A Delsarte–Yudin test of an eigenspace embedding of the folded 8-cube as a ground state of exp(−2r)/r on S²⁷

N = 128 classical particles lie on the unit sphere in ℝ²⁸, and r is the chord between two. The energy E sums exp(−2r)/r over all 8128 pairs, and E₀ is its minimum. The candidate is the vertices of the folded 8-cube, which is distance-regular with intersection array {8, 7, 6, 5; 1, 2, 3, 8}, projected on the eigenspace −4 of its adjacency matrix and normalized.

Bounds are rounded outwards (lower ones down, upper ones up). Unlike other decimals, differences from a bound (also as percentages) use its printed value, and shares of the slack are rounded so that they add up.

A vertex has 8, 28, 56, 35 others at graph distances 1, 2, 3, 4. The eigenvalue equation for the inner products t_i at distance i reads 8t₁ = −4, 1 + 7t₂ = −4t₁, 2t₁ + 6t₃ = −4t₂, 3t₂ + 5t₄ = −4t₃, so they are −1/2, 1/7, 1/14, −1/7. Their squares sum to 32/7 over all vertices, which confirms the dimension 128/(32/7) = 28.

Write exp(−2r)/r as f(t), with t = x·y = 1 − r²/2. The zonal polynomials of S²⁷ are P₁ = t, P₂ = (28t² − 1)/27, P₃ = (10t³ − t)/9, P₄ = (320t⁴ − 60t² + 1)/261, … Decimals are calculated from unrounded values, and then rounded.
t | partners n | f | P₂ | P₃ | P₄
−1/2 | 8 | 0.01807171 | 2/9 | −1/12 | 2/87
−1/7 | 35 | 0.03215925 | −1/63 | 13/1029 | −73/208887
1/14 | 56 | 0.04807177 | −2/63 | −31/4116 | 562/208887
1/7 | 28 | 0.05568119 | −1/63 | −13/1029 | −73/208887
So E/N = ½ Σ n f = 2.76062. The candidate's structure factors S_k = 1 + Σ n P_k are S₁ = 0, S₂ = 0, S₃ = 0, S₄ = 13056/9947, so it's a 3-design. Any configuration's S_k are sums of squares, and for h = Σ c_k P_k,
2E/N = 128c₀ − h(1) + Σ n (f − h) + Σ_(k≥1) c_k S_k.
A bound needs h ≤ f and c₁, c₂, … ≥ 0.

Interpolating f at its own −1/2, −1/2, −1/7, −1/7, 1/14, 1/14, 1/7, 1/7 gives Newton coefficients 0.01807171, 0.02689131, 0.03515069, 0.03616918, 0.04168632, 0.04548285, 0.05237464, 0.05959832, and h = 0.04590144 + 0.09318123 P₁ + 0.1233483 P₂ + 0.1361308 P₃ + 0.1315276 P₄ + 0.1087035 P₅ + 0.06939133 P₆ + 0.0311023 P₇. It proves E₀/N ≥ 2.5680, and misses the candidate by (c₄S₄ + c₅S₅ + c₆S₆ + c₇S₇)/2 ≈ 0.193.

In an ideal 3-design, the 127 partners would have Σt = −1, Σt² = 25/7, Σt³ = −1. Gauss quadrature puts them at the roots of 77t² + 21t − 2, that is at −0.3475, 0.0748, with weights 24.85, 102.15. Let h touch f nearby. The divided differences of f at −5/14, −5/14, 1/13, 1/13 are
order 0: 0.02249905, 0.02249905, 0.04860557, 0.04860557
order 1: 0.03560193, 0.06014414, 0.09787348
order 2: 0.05654029, 0.08692075
order 3: 0.06999044
Newton's products expand as
t + 5/14 = 5/14 + P₁
(t + 5/14)² = 8/49 + (5/7) P₁ + (27/28) P₂
(t + 5/14)²(t − 1/13) = 33/2548 + (2199/12740) P₁ + (783/1274) P₂ + (9/10) P₃
So h = 0.04535156 + 0.08806862 P₁ + 0.0975371 P₂ + 0.0629914 P₃. The slack f − h = (t + 5/14)²(t − 1/13)² f⁽⁴⁾(ξ)/24 is nonnegative, like every derivative of f. Hence E₀/N ≥ (128c₀ − h(1))/2 ≈ (128 × 0.04535156 − 0.2939487)/2, and
2.75552 ≤ E₀/N ≤ 2.76062.

These bounds differ by 0.00510, which is 3.3% of the 0.155 saved over random positions. Of the slack, 25.8% comes from t = −1/2, 48.6% from t = −1/7, 0.2% from t = 1/14 and 25.4% from t = 1/7. The best of 8 numerical descents stops 0.0011 per particle above the candidate, so its optimality is left open here.

Lower degrees give 2.61 (degree 1, contacts at −0.008) and 2.699 (degree 2, contacts at −1, 0.02).